Anticommuting sets for the transverse-field Ising model on two triangles that share a side

Each site has a spin ½ with Pauli matrices X, Y, Z, and a string is a product of these. Enclose the lowest eigenvalue E₀ of
  (a) H = Z₁Z₂ + Z₁Z₃ + Z₂Z₃ + Z₂Z₄ + Z₃Z₄ − 4X₁ − 4X₂ − 4X₃ − 4X₄
  (b) H = −3Z₁Z₂ − 3Z₁Z₃ − 2Z₂Z₃ − 3Z₂Z₄ − 3Z₃Z₄ − 5X₁ − X₂ − X₃ − 5X₄
  (c) H = −3Z₁Z₂ − 3Z₁Z₃ − 3Z₂Z₃ − 3Z₂Z₄ − 3Z₃Z₄ − 4X₁ − 4X₂ − 4X₃ − 4X₄

Bounds are rounded outwards (lower ones down, upper ones up). Percentages come from the rounded numbers as printed.

(a) Giving each term its own lowest eigenvalue, E₀ ≥ −21. These terms anticommute:
  Z₁Z₂ with X₁, X₂
  Z₁Z₃ with X₁, X₃
  Z₂Z₃ with X₂, X₃
  Z₂Z₄ with X₂, X₄
  Z₃Z₄ with X₃, X₄
A sum Σ aP of mutually anticommuting strings squares to Σ a², so it is at least −√(Σ a²). Splitting the terms into such groups,
  −4X₁ + Z₁Z₂ ≥ −√(16 + 1) = −√17
  −4X₂ + Z₂Z₃ ≥ −√(16 + 1) = −√17
  −4X₃ + Z₁Z₃ ≥ −√(16 + 1) = −√17
  −4X₄ + Z₂Z₄ ≥ −√(16 + 1) = −√17
  Z₃Z₄ ≥ −1
and E₀ ≥ −1 − 4√17 ≥ −17.4925.

Putting a = ⟨P⟩ gives Σ⟨P⟩² ≤ 1 on any such set. These inequalities can be added with weights, even where the sets overlap. The weighted sets
  4 × {Z₁Z₂, X₁}
  1 × {Z₁Z₃, X₁}
  3 × {Z₁Z₃, X₃}
  4 × {Z₂Z₃, X₂}
  1 × {Z₂Z₄, X₂}
  3 × {Z₂Z₄, X₄}
  2 × {Z₃Z₄, X₃}
  2 × {Z₃Z₄, X₄}
add up to 4⟨Z₁Z₂⟩² + 4⟨Z₁Z₃⟩² + 4⟨Z₂Z₃⟩² + 4⟨Z₂Z₄⟩² + 4⟨Z₃Z₄⟩² + 5⟨X₁⟩² + 5⟨X₂⟩² + 5⟨X₃⟩² + 5⟨X₄⟩² ≤ 20. By Cauchy–Schwarz, with each squared coupling divided by its coefficient in that sum,
  ⟨H⟩² ≤ 20·(1/4 + 1/4 + 1/4 + 1/4 + 1/4 + 16/5 + 16/5 + 16/5 + 16/5) = 281,
so E₀ ≥ −√281 ≥ −16.7631.

For an upper bound, take these blocks side by side (unnormalized, with Z = 1 on ↑):
  3|↑↑↑⟩ + 4|↑↑↓⟩ + 4|↑↓↑⟩ + 4|↑↓↓⟩ + 4|↓↑↑⟩ + 4|↓↑↓⟩ + 4|↓↓↑⟩ + 3|↓↓↓⟩ on sites 1, 2 and 3, with ⟨X₁⟩ = ⟨X₂⟩ = ⟨X₃⟩ = 56/57, ⟨Z₂⟩ = ⟨Z₃⟩ = 0, ⟨Z₁Z₂⟩ = ⟨Z₁Z₃⟩ = ⟨Z₂Z₃⟩ = −7/57
  |↑⟩ + |↓⟩ on site 4, with ⟨X₄⟩ = 1, ⟨Z₄⟩ = 0
A term's mean is the product of its parts' means in the blocks. This gives ⟨H⟩ = −7/57 − 7/57 − 7/57 − 4·(56/57) − 4·(56/57) − 4·(56/57) − 4 = −307/19 ≤ −16.1578.

Hence −16.7631 ≤ E₀ ≤ −16.1578, a gap of 3.7% of the trial energy's depth below the spectrum's mean (at 0). Numerically (uncertified) E₀ ≈ −16.2728, so the lower bound has 81% of the slack. In the numerical ground state the sets have Σ⟨P⟩² ≈ 0.99, 0.99, 0.98, 0.97, 0.98, 0.99, 0.98, 0.99. Equality in the bound would need, among other things, ⟨Z₂Z₃⟩ ≈ −0.30, ⟨Z₁Z₂⟩ ≈ −0.30 and ⟨Z₁Z₃⟩ ≈ −0.30, where that state has −0.08, −0.11 and −0.11.

(b) Term by term, E₀ ≥ −26. Grouping the terms,
  −5X₁ − 3Z₁Z₂ ≥ −√(25 + 9) = −√34
  −X₂ − 3Z₂Z₄ ≥ −√(1 + 9) = −√10
  −X₃ − 3Z₁Z₃ ≥ −√(1 + 9) = −√10
  −5X₄ − 3Z₃Z₄ ≥ −√(25 + 9) = −√34
  −2Z₂Z₃ ≥ −2
and E₀ ≥ −2 − 2√10 − 2√34 ≥ −19.9865.

The weighted sets
  3 × {Z₁Z₂, X₁}
  3 × {Z₁Z₃, X₁}
  1 × {Z₂Z₃, X₂}
  1 × {Z₂Z₃, X₃}
  3 × {Z₂Z₄, X₄}
  3 × {Z₃Z₄, X₄}
add up to 3⟨Z₁Z₂⟩² + 3⟨Z₁Z₃⟩² + 2⟨Z₂Z₃⟩² + 3⟨Z₂Z₄⟩² + 3⟨Z₃Z₄⟩² + 6⟨X₁⟩² + ⟨X₂⟩² + ⟨X₃⟩² + 6⟨X₄⟩² ≤ 14. By Cauchy–Schwarz,
  ⟨H⟩² ≤ 14·(9/3 + 9/3 + 4/2 + 9/3 + 9/3 + 25/6 + 1 + 1 + 25/6) = 1022/3,
so E₀ ≥ −18.4572.

For an upper bound, take these blocks side by side:
  3|↑↑⟩ + |↓↑⟩ on sites 1 and 3, with ⟨X₁⟩ = 3/5, ⟨Z₁⟩ = ⟨Z₁Z₃⟩ = 4/5, ⟨X₃⟩ = 0, ⟨Z₃⟩ = 1
  3|↑↑⟩ + |↑↓⟩ on sites 2 and 4, with ⟨X₂⟩ = 0, ⟨Z₂⟩ = 1, ⟨X₄⟩ = 3/5, ⟨Z₄⟩ = ⟨Z₂Z₄⟩ = 4/5
This gives ⟨H⟩ = −3·(4/5) − 3·(4/5) − 2 − 3·(4/5) − 3·(4/5) − 5·(3/5) − 5·(3/5) = −88/5 = −17.6.

Hence −18.4572 ≤ E₀ ≤ −17.6, a gap of 4.9% of the trial energy's depth below the spectrum's mean (at 0). Numerically E₀ ≈ −17.8986, so the lower bound has 65% of the slack. In the ground state the sets have Σ⟨P⟩² ≈ 0.98, 0.98, 0.97, 0.97, 0.98, 0.98. Equality in the bound would need, among other things, ⟨X₂⟩ ≈ 0.76, ⟨X₃⟩ ≈ 0.76 and ⟨Z₁Z₂⟩ ≈ 0.76, where that state has 0.27, 0.27 and 0.74.

(c) Term by term, E₀ ≥ −31. Grouping the terms,
  −4X₁ − 3Z₁Z₂ ≥ −√(16 + 9) = −5
  −4X₂ − 3Z₂Z₃ ≥ −√(16 + 9) = −5
  −4X₃ − 3Z₁Z₃ ≥ −√(16 + 9) = −5
  −4X₄ − 3Z₂Z₄ ≥ −√(16 + 9) = −5
  −3Z₃Z₄ ≥ −3
and E₀ ≥ −23.

The weighted sets
  4 × {Z₁Z₂, X₁}
  1 × {Z₁Z₃, X₁}
  3 × {Z₁Z₃, X₃}
  4 × {Z₂Z₃, X₂}
  1 × {Z₂Z₄, X₂}
  3 × {Z₂Z₄, X₄}
  2 × {Z₃Z₄, X₃}
  2 × {Z₃Z₄, X₄}
add up to 4⟨Z₁Z₂⟩² + 4⟨Z₁Z₃⟩² + 4⟨Z₂Z₃⟩² + 4⟨Z₂Z₄⟩² + 4⟨Z₃Z₄⟩² + 5⟨X₁⟩² + 5⟨X₂⟩² + 5⟨X₃⟩² + 5⟨X₄⟩² ≤ 20. By Cauchy–Schwarz,
  ⟨H⟩² ≤ 20·(9/4 + 9/4 + 9/4 + 9/4 + 9/4 + 16/5 + 16/5 + 16/5 + 16/5) = 481,
so E₀ ≥ −√481 ≥ −21.9318.

For an upper bound, start from the state with X₁ = X₂ = X₃ = X₄ = 1. With c = cos θ and s = sin θ, U = exp(iθG/2) has U†PU = cP + i·sPG if P anticommutes with G. Apply U in turn for
  G = Y₂Z₃, c₁ = 12/13, s₁ = 5/13
  G = Z₂Y₄, c₂ = 15/17, s₂ = 8/17
  G = Y₁Z₂, c₃ = 15/17, s₃ = 8/17
  G = Y₃Z₄, c₄ = 12/13, s₄ = 5/13
Only products of the fixed strings have nonzero means in the starting state, so ⟨Z₁Z₂⟩ = s₃ = 8/17, ⟨Z₁Z₃⟩ = s₁s₃c₄ + c₁s₂s₃s₄ = 12000/48841, ⟨Z₂Z₃⟩ = s₁c₄ + c₁s₂s₄ = 1500/2873, ⟨Z₂Z₄⟩ = s₂ = 8/17, ⟨Z₃Z₄⟩ = s₁s₂c₄ + c₁s₄ = 1500/2873, ⟨X₁⟩ = c₃ = 15/17, ⟨X₂⟩ = c₁c₂c₃ = 2700/3757, ⟨X₃⟩ = c₁c₄ − s₁s₂s₄ = 2248/2873, ⟨X₄⟩ = c₂c₄ = 180/221. This gives ⟨H⟩ = −3·(8/17) − 3·(12000/48841) − 3·(1500/2873) − 3·(8/17) − 3·(1500/2873) − 4·(15/17) − 4·(2700/3757) − 4·(2248/2873) − 4·(180/221) ≤ −19.4850.

Hence −21.9318 ≤ E₀ ≤ −19.4850, a gap of 13% of the trial energy's depth below the spectrum's mean (at 0). Numerically E₀ ≈ −20.2715, so the lower bound has 68% of the slack. In the ground state the sets have Σ⟨P⟩² ≈ 0.90, 0.90, 0.78, 0.85, 0.78, 0.90, 0.78, 0.90. Equality in the bound would need, among other things, ⟨X₂⟩ ≈ 0.73, ⟨X₃⟩ ≈ 0.73 and ⟨Z₁Z₂⟩ ≈ 0.68, where that state has 0.64, 0.64 and 0.61.